The one-dimensional soft-Coulomb model of He–H–H

Four electrons on a continuous line repel by w(r) = 1/√(r² + 0.5625), in atomic units. Fixed nuclei of charges 2, 1 and 1 at x = −2.25, −0.75 and 2.25 attract each with v(x) = −2/√((x + 2.25)² + 0.5625) − 1/√((x + 0.75)² + 0.5625) − 1/√((x − 2.25)² + 0.5625). E is the lowest singlet, and E′ the lowest triplet. Nuclear repulsion is not included.

Bounds, including those on v, orbital energies and Onsager's cost, are rounded outwards (lower ones down, upper ones up). Gaps and the percentage recovered come from the printed numbers.

Cutting the line at ±15 with Neumann conditions can only lower E, and v ≥ −0.285 outside. With one, two, three or four electrons out there, their repulsion dropped and the rest bounded as below, the energy is at least −5.965 − 0.285 = −6.250, −4.826 − 2 × 0.285 = −5.396, −2.859 − 3 × 0.285 = −3.714 or −4 × 0.285 = −1.140. So a lower bound for |x| < 15 holds on the whole line, up to −6.250.

At the nuclei, v(−2.25) = −8/3 − 1/√2.8125 − 1/√20.8125 = −3.482, v(−0.75) = −2/√2.8125 − 4/3 − 1/√9.5625 = −2.849 and v(2.25) = −2/√20.8125 − 1/√9.5625 − 4/3 = −2.095. Inside the cuts, orbitals 1 to 5 have energies of at least −2.859, −2.026, −1.639, −1.225, −0.877. Dropping w gives E ≥ −2 × 2.859 − 2 × 2.026 = −9.770.

Onsager: w is positive definite, so the four electrons with countercharges 1.4, 0.9 and 0.9 at −2.25, −0.75 and 2.25 have energy ≥ 0, self-terms included. In place of their repulsion, v becomes −0.6/√((x + 2.25)² + 0.5625) − 0.1/√((x + 0.75)² + 0.5625) − 0.1/√((x − 2.25)² + 0.5625), at a cost of ½(4 + 1.4² + 0.9² + 0.9²)w(0) + 1.26w(1.5) + 0.81w(3) + 1.26w(4.5) ≤ 6.343. The new levels inside the cuts give E ≥ −2 × 0.554 − 2 × 0.230 − 6.343 = −7.911, recovering 56% of w's effect (about 3.31).

A preliminary trial state gives E ≤ −6.45. Bazley's inequality w ≥ P[P(w + c)⁻¹P]⁻¹P − c holds for any projection P and shift c > 0. If P keeps the orbital products with energy under the cutoff −6.45 + 6c, all others stay at or above −6.45, and a finite matrix gives the bound. Projected singly, the pairs in the orbitals (1,1,2,2), even or odd under exchange, would trade means for harmonic means:
pair | number | ⟨w⟩ | 1/⟨1/(w + 0.1)⟩ − 0.1
(1,1) even | 1 | 0.943 | 0.845
(1,2) odd | 3 | 0.681 − 0.137 ≈ 0.544 | 0.479
(1,2) even | 1 | 0.681 + 0.137 ≈ 0.818 | 0.669
(2,2) even | 1 | 0.691 | 0.527
First order is about −9.770 + 0.943 + 3 × 0.544 + 0.818 + 0.691 ≈ −5.686. The cutoff −5.85 keeps 263 singlets and gives −6.489. The best trial state's main configurations in the first eight orbitals have these uncertified weights.
orbitals | energy | in that matrix's lowest state | in the best trial state
(1,1,2,3) | −2 × 2.859 − 2.026 − 1.639 = −9.383 | 0.5414 | 0.5379
(1,1,2,2) | −2 × 2.859 − 2 × 2.026 = −9.770 | 0.2247 | 0.2220
(1,1,2,4) | −2 × 2.859 − 2.026 − 1.225 = −8.969 | 0.1193 | 0.1180
(1,1,3,4) | −2 × 2.859 − 1.639 − 1.225 = −8.582 | 0.0149 | 0.0154
(1,2,2,3) | −2.859 − 2 × 2.026 − 1.639 = −8.550 | 0.0155 | 0.0148
(1,2,3,4) | −2.859 − 2.026 − 1.639 − 1.225 = −7.749 | 0.0106 | 0.0122
(1,1,2,5) | −2 × 2.859 − 2.026 − 0.877 = −8.621 | 0.0129 | 0.0120
all others | – | 0.0607 | 0.0677

Rayleigh–Ritz with walls at ±15 gives upper bounds, and gaps are relative to w's effect, 3.31.
c | cutoff | Neumann states | lower | upper | gap | time
0.1 | −5.85 | 263 | −6.489 | −6.460 | 0.88% | 0.48 s
0.3 | −4.65 | 849 | −6.475 | −6.462 | 0.39% | 1.5 s
At the fixed cutoff −5.85, c = 0.005 gives −6.494, c = 0.05 gives −6.491, c = 0.1 gives −6.489 and c = 0.11 gives only the omitted states' −5.85 − 6 × 0.11 = −6.51. Altogether −6.475 ≤ E ≤ −6.462.

The same method encloses the other state.
state | bound without w (inside the cuts) | main orbitals and weight | lower | upper | minus E
lowest triplet | −9.383 | (1,1,2,3), 73% | −6.388 | −6.374 | [0.074, 0.101]

Moving the three nuclei gives:
spacings | nuclear repulsion | that plus E | E′ − E (≥ 0 by Lieb–Mattis)
0.5, 2 | 2w(0.5) + w(2) + 2w(2.5) = 3.4532 | [−4.006, −3.990] | [0.180, 0.227]
1, 2.5 | 2w(1) + w(2.5) + 2w(3.5) = 2.5419 | [−4.401, −4.381] | [0.131, 0.173]
1.5, 3 | 2w(1.5) + w(3) + 2w(4.5) = 1.9543 | [−4.521, −4.507] | [0.074, 0.101]
2, 3.5 | 2w(2) + w(3.5) + 2w(5.5) = 1.5760 | [−4.548, −4.530] | [0.017, 0.059]
3, 4.5 | 2w(3) + w(4.5) + 2w(7.5) = 1.1313 | [−4.566, −4.543] | [0, 0.028]